Ground-state bootstrap of a Kerr oscillator with one- and three-photon driving

A bosonic mode a has, with no cut-off on the number of quanta,
  H = a†²a² − 4a†a − 3(a† + a) + 0.25(a†³ + a³).
Bound its lowest eigenvalue E₀ on both sides.

Bounds, including derived ones, are rounded outwards (lower ones down, upper ones up). Widths and growth factors come from the printed numbers, and keep two significant digits.

Means are taken in a ground state, averaged over complex conjugation, so they are real. The equation of motion is
  [a, H] = 2a†a² + 0.75a†² − 4a − 3
For y(m, n) = ⟨a†ᵐaⁿ⟩, stationarity is the recursion
  2(m − n) y(m + 1, n + 1) − 0.75n y(m + 2, n − 1) + 0.75m y(m − 1, n + 2) + (m − n)(m + n − 5) y(m, n) − 0.75n(n − 1) y(m + 1, n − 2) + 3n y(m, n − 1) − 3m y(m − 1, n) + 0.75m(m − 1) y(m − 2, n + 1) − 0.25n(n − 2)(n − 1) y(m, n − 3) + 0.25m(m − 2)(m − 1) y(m − 3, n) = 0
Some of its first cases, as ⟨[O, H]⟩ = 0, are
  O = a: 2⟨a†a²⟩ + 0.75⟨a²⟩ − 4⟨a⟩ − 3 = 0
  O = a²: 4⟨a†a³⟩ + 1.5⟨a†a²⟩ − 6⟨a²⟩ − 4.5⟨a⟩ = 0
  O = a†a²: 2⟨a†²a³⟩ − 0.75⟨a⁴⟩ + 1.5⟨a†a³⟩ − 2⟨a†a²⟩ + 4.5⟨a²⟩ − 6⟨a†a⟩ = 0
  O = a³: 6⟨a†a⁴⟩ + 2.25⟨a†²a²⟩ − 6⟨a³⟩ − 9⟨a²⟩ + 4.5⟨a†a⟩ + 1.5 = 0
No operator lowers the ground energy, so ⟨O†[H, O]⟩ ≥ 0:
  O = a: −2⟨a†²a²⟩ − 0.75⟨a³⟩ + 4⟨a†a⟩ + 3⟨a⟩ ≥ 0
  O = a†: 2⟨a†²a²⟩ + 0.75⟨a³⟩ − 3⟨a⟩ − 4 ≥ 0
  O = a†a: −2.25⟨a³⟩ + 3⟨a⟩ ≥ 0
  O = a²: −4⟨a†³a³⟩ − 1.5⟨a†a⁴⟩ + 6⟨a†²a²⟩ − 1.5⟨a³⟩ + 6⟨a†a²⟩ ≥ 0
  O = a†²: 4⟨a†³a³⟩ + 1.5⟨a†a⁴⟩ + 18⟨a†²a²⟩ + 4.5⟨a³⟩ − 6⟨a†a²⟩ − 12⟨a⟩ − 12 ≥ 0

For a short certificate, H equals −15.3 + v†Gv, where the positive pivots of G's Gaussian elimination show that it is a sum of squares:
  v = (a², a†a, a, a†, 1), G = [0.351, 0, −0.575, 0.25, 0.309; 0, 0.649, 0.456, 0.119, −3.08; −0.575, 0.456, 1.296, −0.309, −2.73; 0.25, 0.119, −0.309, 0.215, −0.389; 0.309, −3.08, −2.73, −0.389, 15.085], pivots ≈ 0.35, 0.65, 0.034, 0.0066, 0.059
So E₀ ≥ −15.3.

By themselves, squares O†O with O above degree 2 add nothing, since their leading terms can't cancel. They count in the rows that impose both ⟨O†O⟩ ≥ 0 and ⟨O†[H, O]⟩ ≥ 0. The table has the least and greatest ⟨H⟩ that the constraints allow, for all O up to a degree, from exactly checked semidefinite duals. The width between them is relative to 2.07, the best upper bound's gain over the best coherent state, whose energy is about −12.260.

constraints | free moments | lower | upper | width | seconds
squares only | 8 | −14.72 | none | — | 0.02
both, degree 2 | 8 | −14.69 | −0.39 | 6.9 | 0.04
both, degree 3 | 11 | −14.3289 | −13.94 | 0.19 | 0.07
both, degree 4 | 14 | −14.32557989 | −14.32543 | 7.2×10⁻⁵ | 0.1
both, degree 5 | 17 | −14.32557980 | −14.32557979 | 4.8×10⁻⁹ | 0.2

A trial state with 70 oscillator states gives E₀ ≤ −14.32557979. With constraints left out at degree 4, each bound's distance from the opposite end of the best interval, [−14.32557980, −14.32557979], grows by the factor in brackets:

restriction | lower | upper
O above degree 2 only annihilates | −14.354 (×2.8×10⁵) | −12.39 (×13000)
O above degree 2 has at most one creation operator | −14.346 (×2.0×10⁵) | −14.05 (×1800)
⟨O†[H, O]⟩ ≥ 0 only to degree 3, stationarity kept | −14.32558046 (×6.7) | −14.3231 (×17)
⟨O†O⟩ only to degree 3 | −14.32581 (×2300) | −14.19 (×910)

With ⟨H⟩ at most the trial state's energy, the constraints bound other means, beside uncertified values.

mean of | certified at degree 4 | an optimum with squares only
a†a | [3.15496, 3.15497] | 3.33
a†²a² | [7.68811, 7.68813] | 8.66
a† + a | [3.02004, 3.02005] | 2.91
a†² + a² | [2.37972, 2.37974] | 1.57

The best coherent state, rounded to a = 1.3 − 1.1i, gives E₀ ≤ −12.251. On the Fock states |1⟩, |2⟩, |3⟩, |4⟩, |5⟩,
  H = [−4, −3√2, 0, 0.5√6, 0; −3√2, −6, −3√3, 0, 0.5√15; 0, −3√3, −6, −6, 0; 0.5√6, 0, −6, −4, −3√5; 0, 0.5√15, 0, −3√5, 0],
and the vector (0.2, 0.69, 1, 0.75, 0.26) gives E₀ ≤ −14.05. The ratio ⟨a†²a²⟩/⟨a†a⟩² is in [0.7723, 0.7724], so the number distribution is narrower than Poisson's. The variance of a + a† is in [0.5689, 0.5691], below the vacuum's 1.